How strongly can electrons and light ions of charge 2 bind?

Electrons of charge −1 and mass 1 neutralize ions of charge 2 and principal masses 2, 2 and 20, in three dimensions, with Coulomb forces, in Hartree units. Both are fermions, whose numbers of flavours (spins and valleys, electrons first) are (2, 4), (8, 1), (8, 2), (8, 8) or (12, 4). We bound e, the least energy per ion over all numbers of particles.

The ratios of lower to upper bounds come from the printed numbers, and are rounded up.

Freeze one species, and let the other, with ν flavours and density ρ, move among them. By the Lieb–Thirring inequality its kinetic energy is at least K∫ρ^(5/3), with K = 0.3(6π²/(1.456ν))^(2/3)/m, where the geometric mean mass m is 1 for electrons and 4.309 for ions. Each step is rounded to the safe side.

Baxter's inequality bounds the whole Coulomb energy by −pΣ1/Dᵢ, Dᵢ being a moving particle's distance to the nearest frozen one, and p = 5 for electrons or 8 for ions. Add and subtract μ for each moving particle. Minimizing over ρ, the well (p/r − μ)₊ around each frozen particle costs at most w/√μ, with w = (π²/2)(0.6/K)^(3/2)p³. So e ≥ −2μ − w/√μ for electrons, and −μ − 2w/√μ for ions.

Flavours | (2, 4) | (8, 1) | (8, 2) | (8, 8) | (12, 4)
electrons move: K | 2.235 | 0.8869 | 0.8869 | 0.8869 | 0.6769
w | 85.81 | 343.3 | 343.3 | 343.3 | 514.8
best μ | 7.72 | 19.5 | 19.5 | 19.5 | 25.5
e ≥ | −46.4 | −117 | −117 | −117 | −153
ions move: K | 0.3267 | 0.8233 | 0.5187 | 0.2058 | 0.3267
w | 6289 | 1572 | 3144 | 12578 | 6289
best μ | 341 | 135 | 215 | 541 | 341
e ≥ | −1023 | −406 | −644 | −1623 | −1023

Thomas–Fermi theory keeps the screening. By Teller's theorem its molecules lie above their separate atoms. For an atom of charge z, any screened potential zχ(br)/r with χ(0) = 1 gives E ≥ −1.6π(0.6/K)^(3/2)z^(5/2)I/√b − z²bJ/2, with I = ∫χ^(5/2)dy/√y and J = ∫χ′²dy. The best b turns that into −cz^(7/3)/K.

χ(y) | I, a Beta function | J | c ≤
(1 − y)⁴, cut at 1 | B(1/2, 11) = 0.5405 | 16/7 | 2.309
(1 − y)⁶, cut at 1 | B(1/2, 16) = 0.4466 | 36/11 | 2.291
(1 + y)^(−5/2) | B(1/2, 23/4) = 0.7554 | 25/24 | 2.221
(1 + y)^(−4) | B(1/2, 19/2) = 0.5827 | 16/9 | 2.232

By the Lieb–Oxford inequality, exchange and correlation gain at most 1.64∫ρ^(4/3). A share x of the kinetic energy caps that at 1.64²/(4xK) for each moving particle (all for unit charge; moving ions have z = 1/2, and 16 times the energy). So e ≥ −a/(1 − x) − s/x, which at best is −(√a + √s)², with the atoms' a = 11.20/K and s = 1.3448/K for electrons, and 14.11/K and 10.7584/K for ions. Finally, split H = (T₁ + θV) + (T₂ + (1 − θ)V) to use both kinetic energies. Bounds −A and −B go with the coupling's square, so e ≥ −θ²A − (1 − θ)²B, or −AB/(A + B) at best.

Flavours | (2, 4) | (8, 1) | (8, 2) | (8, 8) | (12, 4)
electrons move: a | 5.012 | 12.63 | 12.63 | 12.63 | 16.55
s | 0.6018 | 1.517 | 1.517 | 1.517 | 1.987
e ≥ | −9.09 | −23.0 | −23.0 | −23.0 | −30.1
ions move: a | 43.19 | 17.14 | 27.21 | 68.57 | 43.19
s | 32.94 | 13.07 | 20.75 | 52.28 | 32.94
e ≥ | −152 | −60.2 | −95.5 | −241 | −152
electrons' θ, by Teller | 0.94 | 0.72 | 0.81 | 0.91 | 0.83
e ≥, both, by Baxter | −44.4 | −90.9 | −99.1 | −110 | −134
e ≥, both, by Teller | −8.58 | −16.7 | −18.6 | −21.0 | −25.2

From above, distant atoms with two electrons in one spherical 1s orbital and the direction-averaged reduced mass 20/27 give e ≤ −2.109. Fermi seas at ion density n give tn^(2/3) − un^(1/3), or −u²/(4t) at best.

Flavours | (2, 4) | (8, 1) | (8, 2) | (8, 8) | (12, 4)
t, kinetic | 9.536 | 4.676 | 4.284 | 3.882 | 3.181
u, exchange | 3.964 | 4.511 | 3.822 | 2.841 | 3.127
e ≤, seas | −0.411 | −1.08 | −0.852 | −0.519 | −0.768
best lower/best upper | 4.07 | 7.92 | 8.82 | 9.96 | 12.0

So the matter is stable, and its binding is known to within a factor that runs from 4.07 to 12.0.